7 repelling beads joined by 8 springs

Classical beads a to g move in three dimensions. Each of the springs ab, ag, bc, bd, bg, cd, ce, cf has the energy r²/2, and each of the 21 pairs of beads adds 1/r, r being their distance. Springs can cross. Enclose the lowest energy E₀.

Bounds are rounded outwards (lower ones down, upper ones up), the best c down, and energies in other dimensions up. Unless stated otherwise, gaps come from the printed bounds.

For any w > 0, 1/r ≥ m(w) − wr²/2 with m = (3/2)w^(1/3), and equality at w = 1/r³. Giving each pair a weight w leaves Σ m(w) plus a quadratic form in the positions, with the matrix Ω = L − L(w), where L is the springs' graph Laplacian and L(w) that of the weights. So Ω ⪰ 0 proves E₀ ≥ Σ m(w).

Equal weights. The degrees are 2, 4, 4, 2, 1, 1, 2, and det(λ − L) = λ(λ − 1)(λ − 3)(λ² − 6λ + 3)(λ² − 6λ + 7). Its lowest nonzero root, 0.5505, must cover the eigenvalue 7w of L(w), so w = 0.07864 (rounded down) and E₀ ≥ 13.49.

Paths. There are 8, 9, 4 pairs at graph distances D = 1, 2, 3. Try w = c/D³. By Cauchy–Schwarz a pair's r² is at most D times the sum of r² along a shortest path, so it loads each spring there by c/D², shared equally among such paths. The loads, divided by c, are
bc: 1 + 4/4 + 4/9 = 2.4444
ce cf: 1 + 3/4 + 2/9 = 1.9722
ab bg: 1 + 2/4 + 2/9 = 1.7222
bd cd: 1 + 2/4 = 1.5
ag: 1
Loads up to 1 keep Ω ⪰ 0, so c ≈ 0.4091. The unrounded c gives m ≈ 1.1135, 0.5568, 0.3712 and E₀ ≥ 15.40. Testing Ω directly allows c = 0.5296, for 16.78.

Free weights. E is convex in the Gram matrix of the beads, so its minimum in 6 dimensions is easy to find, and its unrounded distances give the best w, here rounded down.
pairs | D | r | w | m | r in 3D
ab bg | 1 | 1.210 | 0.564 | 1.2393 | 1.21
ag | 1 | 0.963 | 1.11 | 1.5531 | 0.96
bc | 1 | 1.479 | 0.309 | 1.0141 | 1.48
bd | 1 | 1.111 | 0.729 | 1.3500 | 1.11
cd | 1 | 1.103 | 0.745 | 1.3598 | 1.10
ce cf | 1 | 1.286 | 0.469 | 1.1654 | 1.29
ac cg | 2 | 2.612 | 0.056 | 0.5739 | 2.61
ad dg | 2 | 2.184 | 0.0959 | 0.6866 | 2.18
be bf | 2 | 2.533 | 0.0615 | 0.5921 | 2.53
de df | 2 | 2.126 | 0.104 | 0.7054 | 2.13
ef | 2 | 1.840 | 0.16 | 0.8143 | 1.84
ae af eg fg | 3 | 3.576 | 0.0218 | 0.4190 | 3.45–3.70
Ω has the diagonal 0.131, 1.711, 1.896, 0.126, 0.162, 0.162, 0.131, and exact elimination finds only the positive pivots 0.131, 0.254, 0.874, 0.001, 0.001, 0.0006. So E₀ ≥ 17.692. Weights of 14 digits (<0.01 s) give 17.7042, and with the best of 150 descents in 3D,
17.7042 ≤ E₀ ≤ 17.7063.

Relative to the upper bound, the gap is 24% with equal weights, 13% with paths, 5.2% with the best c and 0.012% with free weights. The relaxed optimum spans 4 dimensions (numerically), with Σx² = 12.8, 1.69, 0.933, 0.464 along its principal axes. The trial has Σx² = 12.9, 2.15, 0.931. Of the gap, from unrounded values, under 0.1% is the quadratic form Ω, and the tangents lose over 99.9%, led by the row of ae (99.5%). The best energies found in 1D (19.2018) and in 2D (17.7440) obey the same bound.